Ground-state bootstrap of a soft mode with two components

On the whole of ℝ², with ħ = 1, H = ½(p_x² + p_y²) + V and
  V = −(x² + y²) − 0.5(x² + y²)² + 0.25(x² + y²)³.
Bound the ground energy E₀ on both sides.

Bounds, including derived ones, are rounded outwards (lower ones down, upper ones up). Widths, growth factors and percentages come from the printed numbers, and keep two significant digits.

Expanded, V = 0.25x⁶ + 0.75x⁴y² + 0.75x²y⁴ + 0.25y⁶ − 0.5x⁴ − x²y² − 0.5y⁴ − x² − y². The ground state is invariant under y → −y, x → −x and (x, y) → (y, x). The partial derivatives of V are
  V_x = 1.5x⁵ + 3x³y² + 1.5xy⁴ − 2x³ − 2xy² − 2x
  V_y = 1.5x⁴y + 3x²y³ + 1.5y⁵ − 2x²y − 2y³ − 2y
Stationarity, ⟨[H, O]⟩ = 0, gives
  O = xp_x: ⟨p_x²⟩ = 1.5⟨x⁶⟩ + 3⟨x⁴y²⟩ + 1.5⟨x²y⁴⟩ − 2⟨x⁴⟩ − 2⟨x²y²⟩ − 2⟨x²⟩
So E₀ = ⟨ε⟩, with ε = x⁶ + 3x⁴y² + 3x²y⁴ + y⁶ − 1.5x⁴ − 3x²y² − 1.5y⁴ − 2x² − 2y².

Every state has ⟨O†O⟩ ≥ 0, and the ground state also has ⟨O†[H, O]⟩ ≥ 0, as O cannot lower its energy. For O = ∂_x + W, with a polynomial W, these are ⟨P⟩ ≥ 0 and ⟨N⟩ ≥ 0, where
  P = xV_x + W² − W_x, N = ½V_xx − 2WV_x + 0.5|∇W|², and likewise in the other variables.

From below:
  O = ∂_x − 0.52x + 0.65x³ + 0.65xy²: P₁ = 1.9225x⁶ + 3.845x⁴y² + 1.9225x²y⁴ − 2.676x⁴ − 2.676x²y² − 3.6796x² − 0.65y² + 0.52
  O = ∂_y − 0.52y + 0.65x²y + 0.65y³: P₂ = 1.9225x⁴y² + 3.845x²y⁴ + 1.9225y⁶ − 2.676x²y² − 2.676y⁴ − 0.65x² − 3.6796y² + 0.52
  ε − 0.5P₁ − 0.5P₂ = 0.03875x⁶ + 0.11625x⁴y² + 0.11625x²y⁴ + 0.03875y⁶ − 0.162x⁴ − 0.324x²y² − 0.162y⁴ + 0.1648x² + 0.1648y² − 0.52
This equals −0.532 + Σ vᵀGv, where the positive pivots of G's Gaussian elimination show that it is a sum of squares:
  v = (y², x², 1), G = [0.00242, 0.0023, −0.00495; 0.0023, 0.00242, −0.00495; −0.00495, −0.00495, 0.012], pivots ≈ 0.0024, 2.3×10⁻⁴, 0.0016
  v = (xy², x³, x), G = [0.03903, 0.038605, −0.08215; 0.038605, 0.03875, −0.08221; −0.08215, −0.08221, 0.1747], pivots ≈ 0.039, 5.7×10⁻⁴, 1.8×10⁻⁴
  v = (y³, x²y, y), G = [0.03875, 0.03861, −0.08221; 0.03861, 0.03904, −0.08215; −0.08221, −0.08215, 0.1747], pivots ≈ 0.039, 5.7×10⁻⁴, 1.9×10⁻⁴
Hence E₀ ≥ −0.532.

From above:
  O = ∂_x + 2.1x: N₃ = −6.3x⁶ − 12.6x⁴y² − 6.3x²y⁴ + 12.15x⁴ + 12.9x²y² + 0.75y⁴ + 5.4x² − y² + 1.205
  O = ∂_y + 2.1y: N₄ = −6.3x⁴y² − 12.6x²y⁴ − 6.3y⁶ + 0.75x⁴ + 12.9x²y² + 12.15y⁴ − x² + 5.4y² + 1.205
  −ε − 0.2N₃ − 0.2N₄ = 0.26x⁶ + 0.78x⁴y² + 0.78x²y⁴ + 0.26y⁶ − 1.08x⁴ − 2.16x²y² − 1.08y⁴ + 1.12x² + 1.12y² − 0.482
This equals −0.53 + Σ vᵀGv:
  v = (y², x², 1), G = [0.006, 0.004, −0.01; 0.004, 0.006, −0.01; −0.01, −0.01, 0.048], pivots ≈ 0.0060, 0.0033, 0.028
  v = (xy², x³, x), G = [0.266, 0.2575, −0.542; 0.2575, 0.26, −0.543; −0.542, −0.543, 1.14], pivots ≈ 0.27, 0.011, 0.0043
  v = (y³, x²y, y), G = [0.26, 0.257, −0.543; 0.257, 0.265, −0.542; −0.543, −0.542, 1.14], pivots ≈ 0.26, 0.011, 0.0034
Hence E₀ ≤ 0.53.

Give weight 1 to x and y and weight 3 to each momentum. Both conditions, for all O up to a total weight, and stationarity, for products of two such O, form a semidefinite program in the moments. Its least and greatest ⟨H⟩ bound E₀, and its duals are checked exactly. The width between the bounds is relative to the zero-point energy, E₀ − min V ≈ 1.52.

constraints | free moments | lower | upper | width | seconds
⟨V⟩ with position moments only | 5 | −2.0001 | none | — | 0.03
weight 3, without ⟨O†[H, O]⟩ ≥ 0 | 5 | −0.525 | none | — | 0.03
weight 3 (12 operators) | 7 | −0.525 | 0.42 | 0.62 | 0.07
weight 4 (21 operators) | 12 | −0.521 | −0.23 | 0.19 | 0.1
weight 5 (33 operators) | 18 | −0.4865 | −0.387 | 0.065 | 0.1
weight 6 (51 operators) | 24 | −0.48213 | −0.48130 | 5.5×10⁻⁴ | 0.3
weight 7 (75 operators) | 33 | −0.48161309 | −0.48161211 | 6.4×10⁻⁷ | 0.6
weight 8 (105 operators) | 42 | −0.48161251 | −0.48161250 | 6.6×10⁻⁹ | 0.9

Trial states give E₀ ≤ −0.36 (Hartree product) and E₀ ≤ −0.48161206 (44 oscillator states a variable). The bootstrap's upper bound passes the first at weight 5.

With constraints left out at weight 6, each bound's distance from the opposite end of the best interval, [−0.48161251, −0.48161250], grows by the factor in brackets:

restriction | lower | upper
momenta appear in no product | −0.4901 (×16) | 0.40 (×2800)
no product of two momenta | −0.48214 (×1.0) | −0.393 (×280)
⟨O†O⟩ only without momenta | −1.19 (×1400) | −0.27 (×680)
⟨O†[H, O]⟩ ≥ 0 only to weight 5, stationarity kept | −0.4865 (×9.4) | −0.48130 (×1.0)
⟨O†O⟩ only to weight 5 | −0.48214 (×1.0) | −0.436 (×150)

The same constraints bound other means. The further columns are uncertified.

mean of | certified at weight 6 | a loose optimum at weight 3, without ⟨O†[H, O]⟩ ≥ 0 | Hartree product state
x² | [0.6629, 0.6659] | 0.5484 | 0.59
x²y² | [0.3196, 0.3211] | 0.30 | 0.35
x⁴ | [0.9591, 0.9626] | 0.9023 | 0.76
p_x² | [0.6213, 0.6253] | 0.46 | 0.60

The loose optimum has ⟨x⁴⟩/⟨x²⟩² = 3.00, while the true ratio is in [2.162, 2.191]. The variance of x is at least 0.662, so the dipole sum rule makes its polarizability at least 4 × 0.662² ≥ 1.752. A Gaussian with variances 0.43 and 0.43 gives E₀ ≤ −0.064, above the best upper bound by 27% of the zero-point energy.